Glauber dynamics of the Ising model with mixed couplings in a field on the breathing pyrochlore lattice

Every site of the breathing pyrochlore lattice (each site has 3 up-tetrahedron bonds and 3 down-tetrahedron bonds) has a spin + or −. A configuration's weight has a factor 2 per up-tetrahedron bond with equal spins, 9/10 per down-tetrahedron bond with equal spins and 5 per +. At rate 1 each site is redrawn given the rest. Bound the generator's least nonzero decay rate Δ, for all large periodic systems whose sides are multiples of 6 cells.

All bounds and ranges are rounded outwards (lower limits down, upper ones up). The percentage width comes from the printed bounds.

Dobrushin's bound. A one-site difference between two coupled copies heals at rate 1. It spreads to a neighbour no faster than its influence, the total variation by which it changes that neighbour's law. So Δ ≥ 1 − Σ influence. Throughout, outside neighbours are treated as independent, even if shared or adjacent, which only adds cases. A site's law, as one neighbour (the partner) changes, with one row for each value of its odds:
other neighbours | odds +:− without the partner | P(+) if the partner is +, − | influence (decimals rounded up)
up-tetrahedron bond (largest only):
up-tetrahedron +−, down-tetrahedron +++ | 729:200 | 729/829, 729/1129 | 0.2337
up-tetrahedron +−, down-tetrahedron ++− | 9:2 | 9/10, 9/13 | 27/130
up-tetrahedron +−, down-tetrahedron +−− | 50:9 | 100/109, 25/34 | 675/3706
up-tetrahedron +−, down-tetrahedron −−− | 5000:729 | 10000/10729, 2500/3229 | 0.1579
up-tetrahedron −−, down-tetrahedron +++ | 729:800 | 729/1129, 729/2329 | 0.3327
up-tetrahedron −−, down-tetrahedron ++− | 9:8 | 9/13, 9/25 | 108/325
up-tetrahedron −−, down-tetrahedron +−− | 25:18 | 25/34, 25/61 | 675/2074
up-tetrahedron −−, down-tetrahedron −−− | 1250:729 | 2500/3229, 625/1354 | 0.3127
down-tetrahedron bond (largest only):
up-tetrahedron ++−, down-tetrahedron ++ | 81:10 | 729/829, 9/10 | 171/8290
up-tetrahedron ++−, down-tetrahedron +− | 10:1 | 9/10, 100/109 | 19/1090
up-tetrahedron +−−, down-tetrahedron ++ | 81:40 | 729/1129, 9/13 | 684/14677
up-tetrahedron +−−, down-tetrahedron +− | 5:2 | 9/13, 25/34 | 19/442
up-tetrahedron +−−, down-tetrahedron −− | 250:81 | 25/34, 2500/3229 | 0.0390
up-tetrahedron −−−, down-tetrahedron ++ | 81:160 | 729/2329, 9/25 | 0.0470
up-tetrahedron −−−, down-tetrahedron +− | 5:8 | 9/25, 25/61 | 76/1525
up-tetrahedron −−−, down-tetrahedron −− | 125:162 | 25/61, 625/1354 | 0.0518
With the largest influences rounded up, 1 − (3·0.3327 + 3·0.0518) is about −0.15, so it fails.

Pairs. Minus the generator is a sum H of projectors hₓ = 1 − (conditional average over site x), which commute unless adjacent, so H² ≥ H + Σ{h,h′} over bonds. Also {h,h′} ≥ −c(h + h′), with c the two sites' maximal correlation given the rest. The largest distinct values:
bond | their odds without each other | joint weights | c²
up-tetrahedron | 729:800, 729:800 | [[531441,291600], [291600,640000]] | 0.110685
down-tetrahedron | 125:162, 125:162 | [[15625,22500], [22500,26244]] | 0.00268
So the largest c on each bond equals the largest influence, and this gains nothing on Dobrushin.

The coefficient of h may depend on the other sites, which h leaves alone. An exact check shows {h,h′} + ah + a′h′ ≥ 0 with these a, listed by the site's odds without its partner, for partner +, −:
up-tetrahedron bond: 729:50 → 0.243, −0.021; 20000:729 → 0.232, −0.049; 729:200 → 0.36, 0.078; 5000:729 → 0.321, 0.015; 729:800 → 0.522, 0.234; 1250:729 → 0.437, 0.171; 18:1 → 0.237, −0.031; 200:9 → 0.233, −0.041; 50:9 → 0.326, 0.037; 25:18 → 0.453, 0.196; 9:2 → 0.341, 0.058; 9:8 → 0.488, 0.217
down-tetrahedron bond: 162:5 → 0.006, 0.026; 4000:81 → 0.005, 0.017; 1000:81 → 0.013, 0.052; 250:81 → 0.023, 0.093; 40:1 → 0.005, 0.022; 81:10 → 0.016, 0.069; 81:40 → 0.023, 0.098; 81:160 → 0.015, 0.063; 125:162 → 0.019, 0.078; 10:1 → 0.014, 0.061; 5:2 → 0.023, 0.098; 5:8 → 0.017, 0.071
Over its bonds, a site's a add up, for example, to −0.021 + 2·0.36 + 3·0.016 = 0.747 amid up-tetrahedron ++−, down-tetrahedron +++; −0.031 + 2·0.341 + 0.069 + 2·0.014 = 0.748 amid up-tetrahedron ++−, down-tetrahedron ++−; 2·0.078 + 0.522 + 3·0.023 = 0.747 amid up-tetrahedron +−−, down-tetrahedron +++; 2·0.058 + 0.488 + 0.098 + 2·0.023 = 0.748 amid up-tetrahedron +−−, down-tetrahedron ++−; 2·0.037 + 0.453 + 0.023 + 2·0.098 = 0.746 amid up-tetrahedron +−−, down-tetrahedron +−−; 3·0.234 + 3·0.015 = 0.747 amid up-tetrahedron −−−, down-tetrahedron +++; 3·0.217 + 0.063 + 2·0.017 = 0.748 amid up-tetrahedron −−−, down-tetrahedron ++−; 3·0.196 + 0.019 + 2·0.071 = 0.749 amid up-tetrahedron −−−, down-tetrahedron +−−. The largest possible sum is 0.749, so Δ ≥ 0.251.

Clusters. A semidefinite program shares the products in H² among the bonds and the connected sets of k sites, so that each set's Σb{h,h′} + Σah is ≥ 0 for every boundary. Then Δ ≥ 1 − Σa, summed over the sets that contain a site.
k | shapes | boundary cases | Δ ≥ (each a constant) | Δ ≥ (each a depends on the neighbours) | unknowns in the latter | seconds
2 | 2 | 156 | fails (≈ −0.15) | 0.255 | 48 | 0.1
3 | 3 | 1692 | 0.102 | 0.431 | 185 | 5
Without the positive products of non-neighbours, k = 3 gives 0.431.

Upper bound. Δ ≤ ⟨H²⟩/⟨H⟩ for any test function. Take Σεₓuₓ, with u = 1, −1 on +, − and ε having phases in multiples of π/3 whose differences have mean cosine 1 on up-tetrahedron bonds and −1/3 on down-tetrahedron bonds (averaging over the pattern's symmetric images gives every such bond that mean). With dₓ = hₓuₓ, the ratio is 1 + 2Σ_bonds Re(ε*ε′)⟨dd′⟩/Σ_sites |ε|²⟨d²⟩. Each average lies between its extremes over all boundary conditions of a surrounding patch:
patch | ⟨d²⟩ | ⟨dd′⟩ up-tetrahedron | ⟨dd′⟩ down-tetrahedron | Δ ≤
10 sites (0.04 s) | 0.107 to 0.174 | −0.0234 to −0.0092 | 0.00067 to 0.00147 | 0.838
14 sites (0.07 s) | 0.11 to 0.174 | −0.0233 to −0.0099 | 0.00068 to 0.00147 | 0.826
20 sites (0.7 s) | 0.127 to 0.173 | −0.0232 to −0.0116 | 0.00071 to 0.00146 | 0.795
Per cell, the last is 1 + (−12·0.0116 − 4·0.00071)/(4·0.173). So 0.431 ≤ Δ ≤ 0.795, a width of 46% of the upper bound.